5 to 37 fermions held together by a Coulomb-plus-linear potential

N identical fermions move in the three-dimensional continuum at zero total momentum, with H = Σpᵢ²/2m + Σv(rᵢⱼ) over all pairs and v(r) = r − 0.5/r. Units are ħ = m = 1. They have two spin states. Bound the bottom E of the spectrum when these hold 4 + 1, 3 + 3, 9 + 7 or 20 + 17 particles.

Bounds are rounded outwards (lower ones down, upper ones up), with each boson energy in the summary rounded up. Gaps come from the printed numbers.

Pairs. At zero total momentum H is the sum over pairs of ap² + v with a = 2/N (Hall–Post), so an even pair is above that operator's lowest even level, and an odd pair above its lowest odd one. Even pairs outnumber odd ones by at most Σ(column − row) over the Young diagram whose columns are the spin populations.
Stars. H is also half the sum, over each choice of a central particle, of the others moving independently around it in ap² + v with a = 1/(N − 1) (Lévy-Leblond). They must fill its levels by Pauli's rule. Let Fₙ be the sum of the lowest n states; labels such as 1p count the levels within a partial wave. A spin state with n particles then contributes [(N − n)Fₙ + nFₙ₋₁]/2.
Upper bounds come from determinants of oscillator orbitals, the lowest being exp(−r²/2s), filled in the order x, y, z, xx, xy, xz, yy, …. With Q quanta, their internal kinetic energy is (Q + (3/2)(N − 1))/2s, and their potential energy is a sum of Talmi integrals Iₖ, the means of v in the densities r²ᵏ exp(−r²/2s). As v is concave in r², any tangent α + λr² lies above it, and that solvable problem bounds E from the same side (envelope theory).

N = 4 + 1. At a = 2/5 the even and odd levels are at least 1.090 and 2.114. The diagram gives −5, so on average at least 7.5 of the 10 pairs are odd, and E ≥ 2.5 × 1.090 + 7.5 × 2.114 ≥ 18.58. At a = 1/4 the lowest states are at or above 0.701 (1s) and 1.687 (1p ×3), so E ≥ 0.5 F₄ + 2 F₃ + 2 F₁ = 0.5 × 5.762 + 2 × 4.075 + 2 × 0.701 ≥ 12.43. The determinant has Q = 3 and ⟨H⟩ = 4.5/s + (5/2)I₀ + (15/2)I₁. At s = 0.493, I₀, I₁, … ≈ 0.55227, 1.1151, so ⟨H⟩ ≈ 9.128 + 9.744 and E ≤ 18.88. The tangent at r = 1.49 has α ≈ 0.2416 and λ ≈ 0.4111, so E ≤ 10α + 9√(10λ) ≤ 20.67.

N = 3 + 3. At a = 1/3 the even and odd levels are at least 0.939 and 1.943. The diagram gives −3, so at least 9 of the 15 pairs are odd, and E ≥ 6 × 0.939 + 9 × 1.943 ≥ 23.12. At a = 1/5 the lowest states are at or above 0.514 (1s) and 1.497 (1p ×3), so E ≥ 3 F₃ + 3 F₂ = 3 × 3.508 + 3 × 2.011 ≥ 16.55. The determinant has Q = 4 and ⟨H⟩ = 5.75/s + 5I₀ + 8I₁ + 2I₂. At s = 0.431, I₀, I₁, … ≈ 0.4400, 0.9917, 1.352, so ⟨H⟩ ≈ 13.34 + 12.84 and E ≤ 26.18. The tangent at r = 1.41 has α ≈ 0.1731 and λ ≈ 0.4438, so E ≤ 15α + 11.5√(12λ) ≤ 29.14.

N = 9 + 7. At a = 1/8 the even and odd levels are at least 0.097 and 1.119. The diagram gives −50, so at least 85 of the 120 pairs are odd, and E ≥ 35 × 0.097 + 85 × 1.119 ≥ 98.5. At a = 1/15 the lowest states are at or above −0.576 (1s), 0.633 (1p ×3), 0.828 (2s) and 1.204 (1d ×5), so E ≥ 3.5 F₉ + 4.5 F₈ + 4.5 F₇ + 3.5 F₆ = 3.5 × 6.967 + 4.5 × 5.763 + 4.5 × 4.559 + 3.5 × 3.355 ≥ 82.5. The determinant has Q = 22 and ⟨H⟩ = 22.25/s + (167/8)I₀ + (1099/16)I₁ − (157/16)I₂ + (545/16)I₃ + (99/16)I₄. At s = 0.226, I₀, I₁, … ≈ −0.08056, 0.4520, 0.7662, 1.004, 1.200, so ⟨H⟩ ≈ 98.5 + 63.5 and E ≤ 162.0. The tangent at r = 1.17 has α ≈ −0.05603 and λ ≈ 0.5834, so E ≤ 120α + 44.5√(32λ) ≤ 185.6.

N = 20 + 17. At a = 2/37 the even and odd levels are at least −0.8544 and 0.4701. The diagram gives −309, so on average at least 487.5 of the 666 pairs are odd, and E ≥ 178.5 × (−0.8544) + 487.5 × 0.4701 ≥ 76.6. At a = 1/36 the lowest states are at or above −2.0871 (1s), −0.0922 (1p ×3), 0.0082 (2s), 0.5432 (1d ×5), 0.6869 (2p ×3), 0.7820 (3s) and 0.9490 (1f ×7), so E ≥ 8.5 F₂₀ + 10 F₁₉ + 10 F₁₇ + 8.5 F₁₆ = 8.5 × 8.8972 + 10 × 7.9482 + 10 × 6.0502 + 8.5 × 5.1012 ≥ 258.9. The determinant has Q = 81 and ⟨H⟩ = 67.5/s + ⟨V⟩. At s = 0.128, ⟨H⟩ ≈ 527.34 + 170.64 and E ≤ 698.0. The tangent at r = 1.01 has α ≈ −0.2376 and λ ≈ 0.7377, so E ≤ 666α + 135√(74λ) ≤ 839.3.

Summary. The first bound puts every pair in the even level. The gap is between the best lower bound and the upper one, relative to the trial state's kinetic energy.
N | no Pauli rule | parity | stars | upper bound | gap
4 + 1 | 10.90 | 18.58 | 12.43 | 18.88 | 3.3% (parity)
3 + 3 | 14.08 | 23.12 | 16.55 | 26.18 | 23% (parity)
9 + 7 | 11.6 | 98.5 | 82.5 | 162.0 | 64% (parity)
20 + 17 | −569.1 | 76.6 | 258.9 | 698.0 | 83% (stars)
Subtracting the energy of a Gaussian state of as many bosons proves that antisymmetry costs at least 18.58 − 11.26 = 7.32 for N = 5, 23.12 − 14.68 = 8.44 for N = 6, 98.5 − 21.5 = 77.0 for N = 16 and 258.9 + 451.4 = 710.3 for N = 37.